The transverse-field Ising model on a polyhedron of 2 triangles, 3 quadrilaterals and 6 pentagons, at Γ = 0.5

With Pauli matrices on 15 sites, H = C − Γ Σ Xᵢ and C = Σ J ZᵢZⱼ over 24 bonds:
J = 2 on 1–2, 3–15, 4–5, 7–8, 9–13, 10–11
J = 1 on the path 11–12–…–15, 1–6, 1–14, 2–3, 2–4, 3–4, 5–6, 5–12, 6–7, 6–11, 7–14, 8–9, 8–10, 9–10, 12–15
Bound the lowest energy E₀.

Bounds are rounded outwards (lower ones down, upper ones up), and the values g(b) are rounded down before they are summed. Errors come from the printed bounds.

C is least, −18, in 152 configurations, such as {2,3,4,6,8,9,10,12,14} down, which frustrates 2–3, 2–4, 3–4, 8–9, 8–10, 9–10. So −18 − 15×0.5 = −25.5 ≤ E₀ ≤ −18. Give each site half of its bonds' energy, of size at most ½Σ|J|. Xᵢ anticommutes with that, so E₀ ≥ −15×√(0.5² + 2²) ≥ −30.924. That ignores frustration. Sharing out only 0.2C, and bounding the rest by C's minimum, E₀ ≥ −0.8×18 − 15×√(0.5² + 0.4²) ≥ −24.005.

No off-diagonal element is positive, so E₀ ≥ min Hψ/ψ over configurations, for any ψ > 0 (Barta). Take ψ = r^(C/2) with r = 0.62. If flipping site i raises C by 2bᵢ, then Hψ/ψ = Σ g(bᵢ) with g(b) = −b/2 − 0.5×0.62ᵇ, which is at least −2.074 at b = 4, −1.193 at 2, −0.5 at 0, −0.301 at −2, −1.384 at −4. The worst configuration at each value of C:
C | configurations | down spins of the worst | Hψ/ψ
−18 | 152 | {2,3,4,6,8,9,10,12,14} | 9g(4) + 6g(0) ≥ −21.666
−14 | 804 | {2,3,4,6,8,12,14} | 8g(4) + 5g(0) + 2g(−2) ≥ −19.694
−10 | 2514 | {1,3,5,7,11} | 6g(4) + 2g(2) + 5g(0) + 2g(−4) ≥ −20.098
−6 | 5360 | {2,3,4,6,12,14} | 6g(4) + 6g(0) + 3g(−4) ≥ −19.596
−2 | 7626 | {1,3,5,7} | 4g(4) + 3g(2) + 3g(0) + g(−2) + 4g(−4) ≥ −19.212
2 | 7512 | {1,3,4,7} | 3g(4) + 2g(2) + 5g(0) + 5g(−4) ≥ −18.028
6 | 5316 | {1,3,5} | 3g(4) + 2g(2) + 2g(0) + 2g(−2) + 6g(−4) ≥ −18.514
10 | 2544 | {1,3,4} | 2g(4) + 2g(2) + 2g(0) + 2g(−2) + 7g(−4) ≥ −17.824
14 | 732 | {1,7} | 2g(4) + 4g(0) + 9g(−4) ≥ −18.604
18 | 164 | {2,3} | 2g(2) + 3g(0) + 10g(−4) ≥ −17.726
22 | 42 | {1} | g(4) + g(0) + 2g(−2) + 11g(−4) ≥ −18.4
30 | 2 | {} | 15g(−4) ≥ −20.76
So Barta's bound is E₀ ≥ −21.666.

The eigenvector certifies −20.58170 ≤ E₀ ≤ −20.58169. It has mean X ≈ 0.42, and weight ≈ 0.90 on the 152 minima of C. Optimized Barta and Rayleigh bounds, with sizes counted after symmetry, and errors from that upper end relative to the 2.58169 that it gains below −18:
  log ψ ∝ C (1 parameter, 0.1 s): −21.654 (42%) and −20.050 (21%)
  a weight per bond (3 parameters, 0.1 s): −21.314 (28%) and −20.383 (7.7%)
  + ZᵢZⱼ at distance 2 (9 parameters, 0.3 s): −20.909 (13%) and −20.510 (2.8%)
  + all ZᵢZⱼ (15 parameters, 0.2 s): −20.866 (11%) and −20.532 (1.9%)
  + any function of each bᵢ (19 parameters, 0.4 s): −20.686 (4.0%) and −20.560 (0.84%)
Minimizing ⟨H⟩ subject only to ⟨O†O⟩ ≥ 0 needs no enumeration. It gives −23.253 (103%; 48 moments) with O spanned by 1 and single Paulis, −23.253 (103%; 102 moments) with bond ZZ too and −22.992 (93%; 662 moments, 1 s) with all bond strings.

The two simple lower bounds at other fields, each retuned, with wC shared out among the sites and the rest bounded by C's minimum:
Γ | w | anticommutation ≥ | r | Barta ≥ | E₀ ≤
0.25 | 0.1 | −21.01 | 0.53 | −19.68 | −19.14
1 | 0.4 | −30.01 | 0.7182 | −26.40 | −24.29
3 | 1 | −54.09 | 0.8634 | −51.01 | −48.46
10 | 1 | −152.98 | 0.9527 | −152.15 | −151.04